How a potential on P′ polarizes the rest of HPP⁻

HPP⁻ lies in the yz plane, with z pointing from P to P′ and H on the +y side. It has P–H = 1.50 Å, P–P′ = 2.02 Å and ∠HPP′ = 108°. Ĥ is the Coulomb Hamiltonian of 12 electrons (20 more are frozen) in 9 orbitals: 9a′² 10a′² 11a′² 12a′² 3a″² 13a′² of Hartree–Fock (RHF) in aug-cc-pVDZ, and the 3 virtual combinations closest to the STO-3G space. Its rounded integrals define a finite-basis problem, not the continuum one. Energies are in Eh, with totals counted from E(RHF) = −682.044 Eh. The Fock levels are 9a′ −0.664 (54% on P), 10a′ −0.448 (45% on P′), 11a′ −0.263 (44% on P), 12a′ −0.174 (54% on P), 3a″ −0.137 (62% on P), 13a′ −0.068 (82% on P′), 4a″ 0.335 (62% on P′), 14a′ 0.592 (53% on P) and 15a′ 0.622 (52% on P). Percentages are uncertified weights of orbitals on atoms and, below, of vectors in excitations i → a of the RHF determinant (only the largest are listed).

ψ is the lowest of 1316 ¹A′ states (in Cs), with energy E₀. Let O_b be the number of valence electrons on atom b, in Löwdin-orthogonalized projections of the valence STO-3G functions. Adding −εO_a to Ĥ, where a is P′, changes ⟨O_b⟩ by εR_b to first order. Bound R_b, first when b is H. Bounds are rounded outwards. Widths are taken from the printed bounds; other table entries, intermediate steps and diagnostics use unrounded values.

As an exception, the self-response's ratio to the uncoupled one comes from the printed numbers. Its range is rounded outwards.

R_b = 2⟨f|K⁻¹|g⟩, where K = Ĥ − E₀, and f and g are the parts of O_aψ and O_bψ orthogonal to ψ. An untimed diagonalization, then verified, supplies ψ and the gap in K ⪰ Δ for each symmetry in which f has a part:
symmetry | states | lowest state | Δ | f consists of | ‖f‖ | ‖g‖ | ⟨f, g⟩
¹A′ | 1315 | 79% 3a″ → 4a″ | 0.273 | 37% 3a″ → 4a″ and 18% 9a′ → 15a′ | 0.8216 | 0.6174 | −0.0452

For any x and y, with residuals r = f − Kx and s = g − Ky, J = ⟨f, y⟩ + ⟨x, s⟩ is off by ⟨r|K⁻¹|s⟩. As ‖2K⁻¹ − 1/Δ‖ ≤ 1/Δ, R_b lies in 2J + (⟨r, s⟩ ± ‖r‖‖s‖)/Δ (Barnsley–Robinson). With x = y = 0 this is (−0.04522 ± 0.8216×0.6174)/0.273 ≈ [−2.03, 1.70]. Taking x = f/ω, with f's mean excitation energy ω = 0.657, and y likewise, gives −0.2393 + (−0.001717 ± 0.3003×0.1333)/0.273 ≈ [−0.40, −0.09]. Later rows make J stationary in larger spaces: the span of O_cψ over all atoms c, or excitations of the determinant. Widths are relative to the uncertified R_b = −0.255.
x and y | dimension | ms | 2J | centre shift | ± | R_b | relative width | R_a
x = y = 0 | 0 | 6 | 0 | −0.166 | 1.858 | [−2.03, 1.70] | 1460% | [0.00, 4.95]
x ∝ f, y ∝ g | 1 | 10 | −0.239 | −0.006 | 0.147 | [−0.40, −0.09] | 122% | [2.05, 2.72]
span of all O_cψ | 2 | 9 | −0.239 | −0.029 | 0.138 | [−0.41, −0.13] | 110% | [2.06, 2.71]
singles | 11 | 20 | −0.222 | −0.049 | 0.772 | [−1.05, 0.51] | 612% | [1.85, 4.66]
up to doubles | 105 | 27 | −0.243 | 0.008 | 0.648 | [−0.89, 0.42] | 514% | [1.95, 4.34]
up to triples | 395 | 25 | −0.253 | −0.003 | 0.059 | [−0.32, −0.19] | 51% | [2.39, 2.65]
up to quadruples | 890 | 62 | −0.2555 | 0.0061 | 0.0232 | [−0.273, −0.226] | 18% | [2.41, 2.53]
up to quintuples | 1215 | 110 | −0.25448 | −0.00017 | 0.00059 | [−0.2553, −0.2540] | 0.51% | [2.4266, 2.4301]

The 2 vectors made from the correlated ψ give an interval 4.7 times narrower than the 105 excitations of the determinant.

For all atoms, beside the uncertified sum over uncoupled RHF orbitals:
b | bonds from P′ | ⟨f, g⟩ | uncoupled | x ∝ f, y ∝ g | span of all O_cψ | up to quintuples | first of all the trial spaces to fix the sign
P′ | 0 | 0.6750 | 3.235 | [2.05, 2.72] | [2.06, 2.71] | [2.4266, 2.4301] | x ∝ f, y ∝ g
P | 1 | −0.6298 | −3.114 | [−2.44, −1.78] | [−2.44, −1.79] | [−2.1753, −2.1720] | x ∝ f, y ∝ g
H | 2 | −0.0452 | −0.121 | [−0.40, −0.09] | [−0.41, −0.13] | [−0.2553, −0.2540] | x ∝ f, y ∝ g

Alternation of the sign with the number of bonds provably fails at H. By the best bounds on R_a, the self-response is 0.75 to 0.76 times the uncoupled one.